Extinction rate of a population with one-way infection and gap filling

Each site of an infinite chain is empty (0) or holds a particle (1). Strings of adjacent sites change as follows:
1 → 0 at rate 1
10 → 11 at rate 1
101 → 111 at rate 2
Bound the gap α above the empty state: the supremum of the rates at which the mean particle number decays exponentially from every finite start.

Bounds are rounded outwards (lower ones down, upper ones up). The percentage width comes from the printed bounds.

Let [w] count the occurrences of a pattern w, with * for any site, and let a prime denote the expected rate of change. Empty sites can be eliminated, as in [10] = [1] − [11]. Then
[1]′ = −[11] + 2[1*1] − 2[111]
[11]′ = [1] − 3[11] + 5[1*1] − 5[111]
[1*1]′ = [11] − 2[1*1] − [111] + [1**1] + 2[1*11] + [11*1] − 4[1111]
[111]′ = [11] + 3[1*1] − 7[111] + 3[1*11] + 2[11*1] − 5[1111]

Lower bounds. These equations need not close. It is enough to find a combination F, at least a multiple of the particle number, with F′ ≤ −γF in every finite configuration; then α ≥ γ.
- F = [1] has F′ = −[11] + 2[1*1] − 2[111]. On the configurations 1, 11, 101, 111, 1001, 1011, 1101, 1111, −F′/F is 0, 0.50, −1.00, 0.67, 0, −0.33, −0.33, 0.75. In general −F′ + 2F = 3[11] + 2[001] ≥ 0, which does not show decay.
- F = 5[1] − 2[11] = 3[1] + 2[01] has F′ = −2[1] + [11]. On the configurations 1, 11, 101, 111, 1001, 1011, 1101, 1111, −F′/F is 0.40, 0.38, 0.40, 0.36, 0.40, 0.38, 0.38, 0.36. In general −F′ − 0.33F = 0.01[1] + 0.34[01] ≥ 0, so α ≥ 0.33.
- F = 50[1] − 19[11] + [1*1] − [111] = 31[1] + 19[01] + [101] has F′ = −19[1] + 7[11] + [111] + [1**1] − [1*11] − [11*1] + [1111]. On the configurations 1, 11, 101, 111, 1001, 1011, 1101, 1111, −F′/F is 0.38, 0.38, 0.38, 0.38, 0.37, 0.38, 0.38, 0.37. In general −F′ − 0.35F = 0.15[1] + 0.35[01] + [011] + 0.65[101] + [0001] ≥ 0, so α ≥ 0.35.

Upper bounds. Ending the process once its particles span more than 3 sites only speeds the decay. The shapes 1, 11, 101, 111 then have the generator G = [[−2,1,0,0], [2,−3,0,1], [2,0,−6,3], [0,2,1,−4]]. The vector f = (38, 50, 37, 41) has −Gf = (26, 33, 23, 27) ≤ 0.685f, so α ≤ 0.685. Widths 2, 4, 6, 9, 12 with f optimized give 1.00, 0.529, 0.422, 0.3847, 0.3784 (the last in 4 s).

An F with F′ ≥ −γF likewise gives α ≤ γ. Linear programs over the patterns up to each length, verified in integers, give:
length | α ≥ | α ≤ | seconds
1 | fails (≈ −2.0) | 1.00 | 0.2
2 | 0.354 | 0.3820 | 0.2
3 | 0.363 | 0.3785 | 0.2
4 | 0.3694 | 0.3775 | 0.2
5 | 0.3727 | 0.37720 | 0.3
6 | 0.3747 | 0.37712 | 0.7
8 | 0.37638 | 0.37709 | 10

So 0.37638 ≤ α ≤ 0.37709, a width of 0.19% of the upper bound. Of the lengths tried, 2 is the first to prove exponential extinction.